Closed-form bounds for a benzenoid C₃₄H₂₀ hydrocarbon of eight rings in the Hubbard model

The molecule is C₃₄H₂₀, with the SMILES c1ccc2c(c1)ccc1c2ccc2c3ccccc3c3c(ccc4ccc5ccccc5c43)c12. Its 34 carbons, numbered in that order, have one π orbital each, and the 41 bonds are 1–2–3–4–5–6, 7–8–…–33, 1–6, 4–10, 5–7, 9–34, 13–34, 14–19, 20–33, 21–34, 24–33 and 27–32. The Hamiltonian is H = −t Σ hᵢⱼ + U Σ nᵢ↑nᵢ↓, where hᵢⱼ = Σσ (c†ᵢσ cⱼσ + h.c.) hops along a bond. Here t = 1 and U = 2, so energies are in units of t.

We bracket E₀, the lowest energy of this finite lattice model with 34 π electrons, from the bond graph and its spectrum. Working figures are rounded, while bounds come from interval arithmetic.

Bounds are rounded outwards (lower ones down, upper ones up), and working figures to the nearest. Gaps and percentages come from the printed bounds.

The graph is bipartite, with the 17 atoms 1, 3, 5, 8, 10, 12, 14, 16, 18, 20, 22, 24, 26, 28, 30, 32 and 34 on one sublattice and 17 on the other, so by Lieb's theorem the ground state has spin 0. Its adjacency matrix A has no zero eigenvalues, and the eigenvalues are ±x, where y = x² solves y¹⁷ − 41y¹⁶ + 758y¹⁵ − … − 3481 = 0. So x = 2.62933, 2.42822, 2.26840, 1.96803, 1.92695, 1.61264, 1.54476, 1.44092, 1.35049, 1.26993, 1.15044, 1 (twice), 0.75163, 0.67735, 0.61197 and 0.48683. Dropping the repulsion gives E₀ ≥ −2Σx ≥ −48.236.

Langer and Mattis's bound splits H − 17 by spin, into two copies of Tσ + 0.5Σsᵢ(nᵢσ − ½), where Tσ is one spin's hopping and sᵢ = 2nᵢ,−σ − 1 = ±1 is conserved. With s the diagonal matrix of those signs, each is at least −½tr√(A² + 0.25 − 0.5(As + sA)). Changing sign on one sublattice reverses only the last term, so by concavity it can be dropped:
E₀ ≥ 17 − tr√(A² + 0.25) ≈ 17 − 2(2.6764 + 2.4792 + 2.3229 + 2.0306 + 1.9908 + 1.6884 + 1.6237 + 1.5252 + 1.4401 + 1.3648 + 1.2544 + 2×1.1180 + 0.9027 + 0.8419 + 0.7903 + 0.6979) = −34.7306, and the certified bound is E₀ ≥ −34.731.

Counting closed walks avoids the eigenvalues. From tr A² = 82, Jensen's inequality gives E₀ ≥ 17 − 34√(41/17 + 0.25) ≥ −38.471. The graph has 41 bonds, 62 two-bond paths, 97 three-bond paths, 14 three-armed stars and eight 6-cycles, so tr A⁴ = 2×41 + 4×62 = 330 and tr A⁶ = 2×41 + 12×62 + 6×97 + 12×14 + 12×8 = 1672. The Gauss rule with these moments of y = x² has nodes at the roots of 1124y² − 7447y + 7051, 1.14454 and 5.48090, with weights 24.06412 and 9.93588. It can only overestimate √(y + 0.25), whose fourth derivative is negative, so E₀ ≥ −35.204, which recovers 87% of the 3.740 that Jensen lost.

From above, the free determinant has double occupancy 1/4 on each atom, so E₀ ≤ 17 − 2Σx ≤ −31.235.

The free determinant Φ can also be mixed with Σ(nᵢ↑ − ½)(nᵢ↓ − ½)Φ. Φ's bond orders pᵢⱼ = (sign A)ᵢⱼ run from 0.442 on 13–14 to 0.767 on 25–26. Before rounding, they have Σp⁴ = 5.722 over all pairs and Σp³ = 8.908 over bonds. By Wick's theorem the new state has norm² v = (34 + 2×5.722)/16 = 2.840, and lies (48.236 + 2×8.908)/(4v) = 5.814 above Φ. This two-state mixture has about −31.236 + 2.907 − √(2.907² + 4v), and gives E₀ ≤ −32.779.

With the two-state mixture, −34.731 ≤ E₀ ≤ −32.779, a gap of 6.0% of that state's binding energy from separate atoms. Redoing the closed-form constructions at other U gives:

U | E₀ ≥ | ≤ free determinant | ≤ two-state mixture | gap to the best of these
0.25 | −46.170 | −46.110 | −46.141 | 0.063%
0.5 | −44.221 | −43.985 | −44.105 | 0.26%
1 | −40.660 | −39.735 | −40.188 | 1.2%
3 | −30.073 | −22.735 | −25.660 | 17%
4 | −26.363 | −14.235 | −18.669 | 41%